Three-index conditions on a few orbitals: HBeOH, (10e, 10o)

The model geometry is linear, with these bond lengths in Å: Be–O 1.39; Be–H1 1.33; O–H2 0.95. H is the Coulomb Hamiltonian of 10 electrons in the 10 natural orbitals of a ¹A₁ CASSCF/cc-pVDZ solution, with 2 inner orbitals (2 a₁) kept full. This finite model is defined by its integrals in double precision, and its lower bounds say nothing about the continuum.

Orbitals (C2v labels; main atomic weights; outer means beyond the valence shells):
1 (a₁): mainly s (σ); O 2s 79%, Be 2s 8%
2 (a₁): σ(Be–H1); H1 1s 62%, Be 2s 23%
3 (a₁): σ(O–H2); O 2p 69%, H2 1s 20%
4 (b₁), 5 (b₂): O 2pπ
6 (b₁), 7 (b₂): partly outer O pπ
8 (a₁): σ*(Be–O, Be–H, O–H); Be 2s 43%, H2 1s 20%, H1 1s 15%
9 (a₁): σ*(Be–H1, O–H2); H2 1s 40%, Be 2s 18%, O 2s 12%
10 (a₁): σ on Be; Be 2p 71%, non-valence 19%

The determinant Φ with occupations |2222200000⟩ lies at −90.7139 hartree. E is H's lowest singlet eigenvalue, in millihartree (mEh) from there, and −E will be called the correlation energy. On which orbitals must T1 and T2′ be imposed to mend the DQG lower bound?

Energy bounds are rounded outwards (lower ones down, upper ones up). The gaps and percentages that follow come from the printed numbers.

⟨H⟩ is linear in the one- and two-electron density matrices (the moments), so its minimum under conditions that every state obeys is a lower bound, here certified in interval arithmetic. The minimizing moments are called the optimum. With annihilators a, occupations n = a†a and their total N, ⟨B†B⟩ ≥ 0 for any linear combination B of monomials aa (D), a†a† (Q) or a†a (G). For aaa (T1) or a†aa (T2), the three-electron terms cancel in ⟨B†B + BB†⟩ ≥ 0. T2′ is ⟨B†B + CC†⟩ ≥ 0, where C is of type a†aa and B adds single annihilators to it. The moments are spin-invariant, and obey the sum rules ⟨X(N − 10)⟩ = ⟨XS_z⟩ = 0 for X = 1 or a†a.

Full CI (5,180 ¹A₁ functions) gives a state Ψ with the leading weights |2222200000⟩ 0.949, |2221111000⟩ 0.0062, |2220220000⟩ 0.0040, |2222002000⟩ 0.0040, |2211210100⟩ 0.0028, |2212101100⟩ 0.0028 and occupations 1.987, 1.980, 1.977, 1.975, 1.975, 0.024, 0.024, 0.024, 0.021, 0.013. Ψ proves E ≤ −144.061 and is numerically exact, so a lower bound's gap to that is its own slack. DQG gives E ≥ −155.40 in 0.5 s, a gap of 11.339 mEh, or 7.9% of the correlation energy.

Restricted to k orbitals, T1 and T2′ are matrices with one row for each operator, or k(2k² − k + 1) spin-adapted rows. The DQG optimum, with (uncertified) occupations 1.983, 1.979, 1.975, 1.972, 1.972, 0.027, 0.027, 0.027, 0.023, 0.014, violates them by over 10⁻⁵ on 2 of the 45 pairs, 29 of the 120 triples and 121 of the 210 quadruples of orbitals. An eigenvalue is the least value of a condition's mean square over B with coefficients of norm 1. Each line below adds the conditions on one of the most violated sets to DQG, or on all sets of a size at once, as separate matrices.
orbitals | rows | lowest eigenvalue | E ≥ | DQG gap closed
{4,6} | 14 | −0.00029 | −155.40 | 0%
{5,7} | 14 | −0.00029 | −155.40 | 0%
{4,6,9} | 48 | −0.00073 | −155.40 | 0%
{5,7,9} | 48 | −0.00073 | −155.40 | 0%
{4,5,6} | 48 | −0.00059 | −155.40 | 0%
{1,3,8,9} | 116 | −0.0023 | −155.33 | 0.6%
{3,8,9,10} | 116 | −0.0017 | −155.30 | 0.9%
{1,3,9,10} | 116 | −0.0016 | −155.35 | 0.4%
{1,8,9,10} | 116 | −0.0015 | −155.28 | 1.1%
all pairs | 630 | – | −155.40 | 0%
all triples | 5760 | – | −155.33 | 0.6%

Now grow the best of those quadruples, 1 [mainly s (σ)], 8 [σ*(Be–O, Be–H, O–H)], 9 [σ*(Be–H1, O–H2)] and 10 [σ on Be], by adding each time the orbital that exposes the lowest eigenvalue. With 116 rows on {1,8,9,10} (0.5 s), E ≥ −155.28: 1.1% of the DQG gap is closed.

Adding orbital 2, 3, 4, 5, 6 or 7 would expose an eigenvalue of −0.0013, −0.0041, −0.00016, −0.00016, −0.00009 or −0.00009, so 3 [σ(O–H2)] is next. The previous optimum violates T1 on the enlarged set. Take B₁ = a₉↑a₃↑a₁↓, B₂ = a₁₀↑a₃↑a₁↓ and B₃ = a₈↑a₃↑a₁↓ (braces are anticommutators).
rounded mean of | Ψ | optimum
{B₁†, B₁} = n₁↓n₃↑n₉↑ + (1−n₁↓)(1−n₃↑)(1−n₉↑) = 1 − n₁↓ − n₃↑ − n₉↑ + n₁↓n₃↑ + n₁↓n₉↑ + n₃↑n₉↑ | 0.00644 | 0.00516
{B₂†, B₂} = n₁↓n₃↑n₁₀↑ + (1−n₁↓)(1−n₃↑)(1−n₁₀↑) | 0.00536 | 0.00509
{B₃†, B₃} = n₁↓n₃↑n₈↑ + (1−n₁↓)(1−n₃↑)(1−n₈↑) | 0.00572 | 0.00442
{B₁†, B₂} = [n₁↓n₃↑ − (1−n₁↓)(1−n₃↑)]a†₉↑a₁₀↑ = −(1 − n₁↓ − n₃↑)a†₉↑a₁₀↑ | 0.00000 | −0.00031
{B₁†, B₃} = [n₁↓n₃↑ − (1−n₁↓)(1−n₃↑)]a†₉↑a₈↑ = −(1 − n₁↓ − n₃↑)a†₉↑a₈↑ | −0.00414 | −0.00472
{B₂†, B₃} = [n₁↓n₃↑ − (1−n₁↓)(1−n₃↑)]a†₁₀↑a₈↑ = −(1 − n₁↓ − n₃↑)a†₁₀↑a₈↑ | −0.00182 | −0.00183
For B = 2B₁ + B₂ + 2B₃, the last column gives ⟨B†B + BB†⟩ = 4×0.00516 + 0.00509 + 4×0.00442 − 4×0.00031 − 8×0.00472 − 4×0.00183 = −0.00291, against 0.01360 in Ψ. With 230 rows on {1,3,8,9,10} (0.8 s), E ≥ −154.01: 12% of the DQG gap is closed.

Adding orbital 2, 4, 5, 6 or 7 would expose an eigenvalue of −0.0040, −0.00056, −0.00056, −0.00077 or −0.00077, so 2 [σ(Be–H1)] is next. The previous optimum violates T1 on the enlarged set. Take B₁ = a₁₀↑a₉↑a₂↑ and B₂ = a₉↑a₈↑a₂↑.
rounded mean of | Ψ | optimum
{B₁†, B₁} = n₂↑n₉↑n₁₀↑ + (1−n₂↑)(1−n₉↑)(1−n₁₀↑) = 1 − n₂↑ − n₉↑ − n₁₀↑ + n₂↑n₉↑ + n₂↑n₁₀↑ + n₉↑n₁₀↑ | 0.0046 | 0.0037
{B₂†, B₂} = n₂↑n₈↑n₉↑ + (1−n₂↑)(1−n₈↑)(1−n₉↑) | 0.0017 | 0.0013
{B₁†, B₂} = −[n₂↑n₉↑ − (1−n₂↑)(1−n₉↑)]a†₁₀↑a₈↑ = (1 − n₂↑ − n₉↑)a†₁₀↑a₈↑ | −0.0026 | −0.0026
In the last column the cross term's size exceeds the Cauchy–Schwarz limit √(0.0037×0.0013) = 0.0022. For B = B₁ + 2B₂, ⟨B†B + BB†⟩ = 0.0037 + 4×0.0013 − 4×0.0026 = −0.0015, against 0.0010 in Ψ.
The previous optimum violates T2′ on the enlarged set. Take B₁ = a†₃↓a₃↑a₂↑ and B₂ = a†₂↓a₃↑a₂↑.
rounded mean of | Ψ | optimum
{B₁†, B₁} = n₂↑n₃↑(1−n₃↓) + (1−n₂↑)(1−n₃↑)n₃↓ = n₃↓ + n₂↑n₃↑ − n₂↑n₃↓ − n₃↑n₃↓ | 0.00577 | 0.00470
{B₂†, B₂} = n₂↑(1−n₂↓)n₃↑ + (1−n₂↑)n₂↓(1−n₃↑) | 0.00051 | 0.00006
{B₁†, B₂} = −[n₂↑n₃↑ − (1−n₂↑)(1−n₃↑)]a†₂↓a₃↓ = (1 − n₂↑ − n₃↑)a†₂↓a₃↓ | −0.00131 | −0.00096
In the last column the cross term's size exceeds the Cauchy–Schwarz limit √(0.00470×0.00006) = 0.00053. For B = B₁ + 4B₂, ⟨B†B + BB†⟩ = 0.00470 + 16×0.00006 − 8×0.00096 = −0.00202, against 0.00345 in Ψ. With 402 rows on {1,2,3,8,9,10} (1.7 s), E ≥ −151.84: 31% of the DQG gap is closed.

Adding orbital 4, 5, 6 or 7 would expose an eigenvalue of −0.0010, −0.0010, −0.0012 or −0.0012, so 6 [partly outer O pπ] is next. The previous optimum violates T1 on the enlarged set. Take B₁ = a₁₀↑a₆↓a₂↑, B₂ = a₉↑a₆↓a₂↑, B₃ = a₈↑a₆↓a₃↑ and B₄ = a₈↑a₆↓a₂↑.
rounded mean of | Ψ | optimum
{B₁†, B₁} = n₂↑n₆↓n₁₀↑ + (1−n₂↑)(1−n₆↓)(1−n₁₀↑) = 1 − n₂↑ − n₆↓ − n₁₀↑ + n₂↑n₆↓ + n₂↑n₁₀↑ + n₆↓n₁₀↑ | 0.00922 | 0.00848
{B₂†, B₂} = n₂↑n₆↓n₉↑ + (1−n₂↑)(1−n₆↓)(1−n₉↑) | 0.00695 | 0.00648
{B₃†, B₃} = n₃↑n₆↓n₈↑ + (1−n₃↑)(1−n₆↓)(1−n₈↑) | 0.00484 | 0.00596
{B₄†, B₄} = n₂↑n₆↓n₈↑ + (1−n₂↑)(1−n₆↓)(1−n₈↑) | 0.00644 | 0.00569
{B₁†, B₂} = [n₂↑n₆↓ − (1−n₂↑)(1−n₆↓)]a†₁₀↑a₉↑ = −(1 − n₂↑ − n₆↓)a†₁₀↑a₉↑ | −0.00266 | −0.00332
{B₁†, B₃} = [n₆↓ + (1−n₆↓)]a†₂↑a†₁₀↑a₈↑a₃↑ = a†₂↑a†₁₀↑a₈↑a₃↑ | 0.00111 | 0.00114
{B₁†, B₄} = [n₂↑n₆↓ − (1−n₂↑)(1−n₆↓)]a†₁₀↑a₈↑ = −(1 − n₂↑ − n₆↓)a†₁₀↑a₈↑ | 0.00321 | 0.00305
{B₂†, B₃} = [n₆↓ + (1−n₆↓)]a†₂↑a†₉↑a₈↑a₃↑ = a†₂↑a†₉↑a₈↑a₃↑ | 0.00189 | 0.00169
{B₂†, B₄} = [n₂↑n₆↓ − (1−n₂↑)(1−n₆↓)]a†₉↑a₈↑ = −(1 − n₂↑ − n₆↓)a†₉↑a₈↑ | 0.00386 | 0.00385
{B₃†, B₄} = [n₆↓n₈↑ − (1−n₆↓)(1−n₈↑)]a†₃↑a₂↑ = −(1 − n₆↓ − n₈↑)a†₃↑a₂↑ | 0.00034 | 0.00001
For B = 2B₁ + 2B₂ − B₃ − 2B₄, the last column gives ⟨B†B + BB†⟩ = 4×0.00848 + 4×0.00648 + 0.00596 + 4×0.00569 − 8×0.00332 − 4×0.00114 − 8×0.00305 − 4×0.00169 − 8×0.00385 + 4×0.00001 = −0.00448, against 0.00680 in Ψ.
The previous optimum violates T2′ on the enlarged set. Take B₁ = a†₂↓a₆↓a₃↑, B₂ = a†₃↓a₆↓a₂↑ and B₃ = a†₂↓a₆↓a₂↑.
rounded mean of | Ψ | optimum
{B₁†, B₁} = (1−n₂↓)n₃↑n₆↓ + n₂↓(1−n₃↑)(1−n₆↓) = n₂↓ − n₂↓n₃↑ − n₂↓n₆↓ + n₃↑n₆↓ | 0.00880 | 0.01043
{B₂†, B₂} = n₂↑(1−n₃↓)n₆↓ + (1−n₂↑)n₃↓(1−n₆↓) | 0.00954 | 0.00775
{B₃†, B₃} = n₂↑(1−n₂↓)n₆↓ + (1−n₂↑)n₂↓(1−n₆↓) | 0.00148 | 0.00113
{B₁†, B₂} = −[n₆↓ + (1−n₆↓)]a†₃↑a†₃↓a₂↓a₂↑ = −a†₃↑a†₃↓a₂↓a₂↑ | −0.00119 | −0.00111
{B₁†, B₃} = [(1−n₂↓)n₆↓ − n₂↓(1−n₆↓)]a†₃↑a₂↑ = −(n₂↓ − n₆↓)a†₃↑a₂↑ | −0.00189 | −0.00211
{B₂†, B₃} = −[n₂↑n₆↓ − (1−n₂↑)(1−n₆↓)]a†₂↓a₃↓ = (1 − n₂↑ − n₆↓)a†₂↓a₃↓ | −0.00246 | −0.00227
For B = 2B₁ + 2B₂ + 7B₃, the last column gives ⟨B†B + BB†⟩ = 4×0.01043 + 4×0.00775 + 49×0.00113 − 8×0.00111 − 28×0.00211 − 28×0.00227 = −0.00343, against 0.01456 in Ψ. With 644 rows on {1,2,3,6,8,9,10} (2.2 s), E ≥ −151.59: 34% of the DQG gap is closed.

Adding orbital 4, 5 or 7 would expose an eigenvalue of −0.0034, −0.0017 or −0.0020, so 4 [O 2pπ] is next. The previous optimum violates T1 on the enlarged set. Take B₁ = a₆↑a₁↓a₁↑ and B₂ = a₆↑a₄↓a₄↑.
rounded mean of | Ψ | optimum
{B₁†, B₁} = n₁↑n₁↓n₆↑ + (1−n₁↑)(1−n₁↓)(1−n₆↑) = 1 − n₁↑ − n₁↓ − n₆↑ + n₁↑n₁↓ + n₁↑n₆↑ + n₁↓n₆↑ | 0.01108 | 0.01016
{B₂†, B₂} = n₄↑n₄↓n₆↑ + (1−n₄↑)(1−n₄↓)(1−n₆↑) | 0.00074 | 0.00002
{B₁†, B₂} = [n₆↑ + (1−n₆↑)]a†₁↑a†₁↓a₄↓a₄↑ = a†₁↑a†₁↓a₄↓a₄↑ | 0.00155 | 0.00192
In the last column the cross term's size exceeds the Cauchy–Schwarz limit √(0.01016×0.00002) = 0.00045. For B = B₁ − 4B₂, ⟨B†B + BB†⟩ = 0.01016 + 16×0.00002 − 8×0.00192 = −0.00488, against 0.01052 in Ψ.
The previous optimum violates T2′ on the enlarged set. Take B₁ = a†₄↓a₁₀↑a₆↑, B₂ = a†₄↓a₉↑a₆↑ and B₃ = a†₉↓a₆↑a₄↑.
rounded mean of | Ψ | optimum
{B₁†, B₁} = (1−n₄↓)n₆↑n₁₀↑ + n₄↓(1−n₆↑)(1−n₁₀↑) = n₄↓ − n₄↓n₆↑ − n₄↓n₁₀↑ + n₆↑n₁₀↑ | 0.97561 | 0.97684
{B₂†, B₂} = (1−n₄↓)n₆↑n₉↑ + n₄↓(1−n₆↑)(1−n₉↑) | 0.97189 | 0.97242
{B₃†, B₃} = n₄↑n₆↑(1−n₉↓) + (1−n₄↑)(1−n₆↑)n₉↓ | 0.00092 | 0.00028
{B₁†, B₂} = [(1−n₄↓)n₆↑ − n₄↓(1−n₆↑)]a†₁₀↑a₉↑ = −(n₄↓ − n₆↑)a†₁₀↑a₉↑ | −0.00061 | −0.00225
{B₁†, B₃} = −[n₆↑ + (1−n₆↑)]a†₉↓a†₁₀↑a₄↓a₄↑ = −a†₉↓a†₁₀↑a₄↓a₄↑ | 0.00882 | 0.01247
{B₂†, B₃} = [n₆↑ + (1−n₆↑)]a†₉↑a†₉↓a₄↓a₄↑ = a†₉↑a†₉↓a₄↓a₄↑ | −0.01110 | −0.01469
For B = B₁ − B₂ − 56B₃, the last column gives ⟨B†B + BB†⟩ = 0.97684 + 0.97242 + 3136×0.00028 + 2×0.00225 − 112×0.01247 − 112×0.01469 = −0.21008, against 2.60280 in Ψ. With 968 rows on {1,2,3,4,6,8,9,10} (4.8 s), E ≥ −149.47: 52% of the DQG gap is closed.

Adding orbital 5 or 7 would expose an eigenvalue of −0.0016 or −0.0016, so 7 [partly outer O pπ] is next. With 1,386 rows on {1,2,3,4,6,7,8,9,10} (6.2 s), E ≥ −148.62: 60% of the DQG gap is closed.

Orbital 5 [O 2pπ] comes last. With 1,910 rows on {1,2,3,4,5,6,7,8,9,10} (10 s), E ≥ −144.459: 96% of the DQG gap is closed, and 0.398 mEh (0.28% of the correlation energy) is left.

Leaving one orbital out loses part of the full gain, from DQG to T1 and T2′ on all orbitals:
orbital | occupation in Ψ | E ≥ | share of the full gain lost
1 [mainly s (σ)] | 1.987 | −152.44 | 73%
2 [σ(Be–H1)] | 1.980 | −147.71 | 30%
3 [σ(O–H2)] | 1.977 | −149.64 | 47%
4 [O 2pπ] | 1.975 | −148.62 | 38%
5 [O 2pπ] | 1.975 | −148.62 | 38%
6 [partly outer O pπ] | 0.024 | −148.34 | 35%
7 [partly outer O pπ] | 0.024 | −148.34 | 35%
8 [σ*(Be–O, Be–H, O–H)] | 0.024 | −149.31 | 44%
9 [σ*(Be–H1, O–H2)] | 0.021 | −150.83 | 58%
10 [σ on Be] | 0.013 | −151.67 | 66%

So 8 of the 10 orbitals, with 51% of the rows, bring 54% of what all 10 gain.